Casimir bounds for spins 2 on a doubly bridged pair of triangles

All 6 sites have spin s = 2. H = Σ J Sᵢ·Sⱼ over 8 bonds:
J = 2 on 1–2, 1–3, 4–5, 4–6, 5–6
J = 1 on 2–3, 2–5, 3–4
Bound E₀, the lowest of its 15,625 energies, by splitting H into solvable pieces.

Bounds are rounded outwards (lower ones down, upper ones up). Gaps, the slack and its shares come from the printed numbers.

If H is a sum of pieces, E₀ is at least the sum of their lowest eigenvalues. S(A) sums the spins on the sites A, so S(A)² = Σ s(s+1) + 2Σ Sᵢ·Sⱼ. Two such spins of sizes a and b, coupled to c (written a ⊗ b → c), have S(A)·S(B) = [c(c+1) − a(a+1) − b(b+1)]/2. Images are under (2 3)(4 5).

Minimizing each bond, E₀ ≥ −5×2×2×(2 + 1) − 3×2×(2 + 1) = −78. That would need S₂·S(1,3,5) = −3×6 = −18, below its minimum −14.

A star is a site with some of its neighbours. A linear program shares the couplings among stars:
  S₄·S(3,5,6) ≥ −2×(6 + 1) = −14; likewise S₅·S(2,4,6)
  1.5 S₁·S(2,3) ≥ −1.5×2×(4 + 1) = −15
  0.5 S₂·S(1,3) ≥ −0.5×2×(4 + 1) = −5; likewise S₃·S(1,2)
  S₆·S(4,5) ≥ −2×(4 + 1) = −10
Pairs in several pieces get their full J: 1.5 + 0.5 = 2 on 1–2; 2×0.5 = 1 on 2–3; 2×1 = 2 on 4–5, 4–6 (and pairs equivalent by symmetry). So E₀ ≥ −2×14 − 15 − 2×5 − 10 = −63. No weights do better: ⟨Sᵢ·Sⱼ⟩ = −5 on 1–2, 1–3, 2–3, 4–5, 4–6, 5–6; −4 on 2–5, 3–4 obeys all such inequalities at this energy. But it makes S(1,2,3)² = 18 + 2×(−3×5) = −12, below its minimum 0.

Adding triangles:
  0.5 S(1,2,3)² ≥ 0
  S₂·S(1,5) ≥ −2×(4 + 1) = −10; likewise S₃·S(1,4)
  S(4,5,6)² ≥ 0
Pairs in several pieces get their full J: 2×1 = 2 on 1–2 (and pairs equivalent by symmetry). Subtract the squares' s(s+1) terms, 4.5×6 = 27. So E₀ ≥ −2×10 − 27 = −47. Bicliques such as S(2,4)·S(3,5) gain nothing.

S(A)², S(B)² and S(A)·S(B) commute, so mixed pieces are solvable too, bonded or not:
  S₄·S(3,5,6) + 0.25 S(3,5,6)² is least at 2 ⊗ 4 → 2: (−10) + 0.25×20 = −5 [2 images]
  2 S₁·S(2,3) + 0.5 S(2,3)² is least at 2 ⊗ 4 → 2: 2×(−10) + 0.5×20 = −10
  −0.5 S₂·S(4,6) + 0.25 S(4,6)² is least at 2 ⊗ 2 → 4: −0.5×4 + 0.25×6 = −0.5 [2 images]
Pairs in several pieces get their full J: 0.5 − 0.5 = 0 on 2–4, 2–6; 2×1 = 2 on 4–5; 1 + 2×0.5 = 2 on 4–6 (and pairs equivalent by symmetry). Subtract the squares' s(s+1) terms, 3.5×6 = 21. So E₀ ≥ −2×5 − 10 − 2×0.5 − 21 = −42.

Any state's mean energy bounds E₀ from above. A collinear state with 2, 3, 6 down frustrates 2–3, 4–5 and gives −4×8 − 2×4 + 4 + 8 = −28. In a coupled state Sᵢ acts as gᵢS(A) (projection theorem), with g = 1 at first. Joining A to B adds the energy K times the product S(A)·S(B), where K = Σ J gᵢgⱼ over the bonds between them:
  Align S(2,3) to 4: g = 1/2, inner bonds 1×4 = 4.
  S₄ with S₅, 2 ⊗ 2 → 3: product (12 − 6 − 6)/2 = 0, K = 2, energy 0; g scales by 1/2 and 1/2.
  S₁ with S(2,3), 2 ⊗ 4 → 2: product (6 − 6 − 20)/2 = −10, K = 2×2×(1/2) = 2, energy −20; g scales by (6 − 10)/6 = −2/3 and 5/3.
  S(1,2,3) with S₆, 2 ⊗ 2 → 4: product (20 − 6 − 6)/2 = 4, K = 0, energy 0; g scales by 1/2 and 1/2.
  S(1,2,3,6) with S(4,5), 4 ⊗ 3 → 1: product (2 − 20 − 12)/2 = −15, K = 2×1×(5/12)×(1/2) + 2×2×(1/2)×(1/2) = 17/12, energy −21.25.
So E₀ ≤ 4 − 20 − 21.25 = −37.25, with S = 1.

method | certified E₀ | relative gap to −40.170
8 bonds | ≥ −78.000 | 94%
+ 18 stars | ≥ −63.000 | 57%
+ 2 triangles | ≥ −47.000 | 17%
+ 1 biclique | ≥ −47.000 | 17%
5 pieces as above | ≥ −42.000 | 4.6%
SDP, ⟨O†O⟩ ≥ 0 for O linear in the spins (9 moments, <0.1 s) | ≥ −46.813 | 17%
SDP, O quadratic (75 moments, <0.1 s) | ≥ −41.078 | 2.3%
collinear | ≤ −28.000 | 30%
coupled | ≤ −37.250 | 7.3%
diagonalization (blocks ≤ 295, 0.1 s) | −40.171 to −40.170 | 0

Uncertified ⟨Sᵢ·Sⱼ⟩, averaged over images, in the ground state (coupled state in brackets): −4.29 (−5.00) on 1–2, 1.51 (4.00) on 2–3, −4.22 (−3.13) on 2–5, −1.83 (0.00) on 4–5, −3.10 (−3.75) on 4–6. The last split's slack, −40.17 + 42 = 1.83, divides among its pieces by how far their means in that state (from unrounded correlations) exceed their minima:
piece | mean | minimum | share with images
−0.5 S₂·S(4,6) + 0.25 S(4,6)² | −0.012 | −0.5 | 53%
S₄·S(3,5,6) + 0.25 S(3,5,6)² | −4.744 | −5 | 28%
2 S₁·S(2,3) + 0.5 S(2,3)² | −9.66 | −10 | 19%

Diagonalization finds S = 1 for the ground state. It puts other total spins, led by 0, above −39.997, so at least 0.173 higher.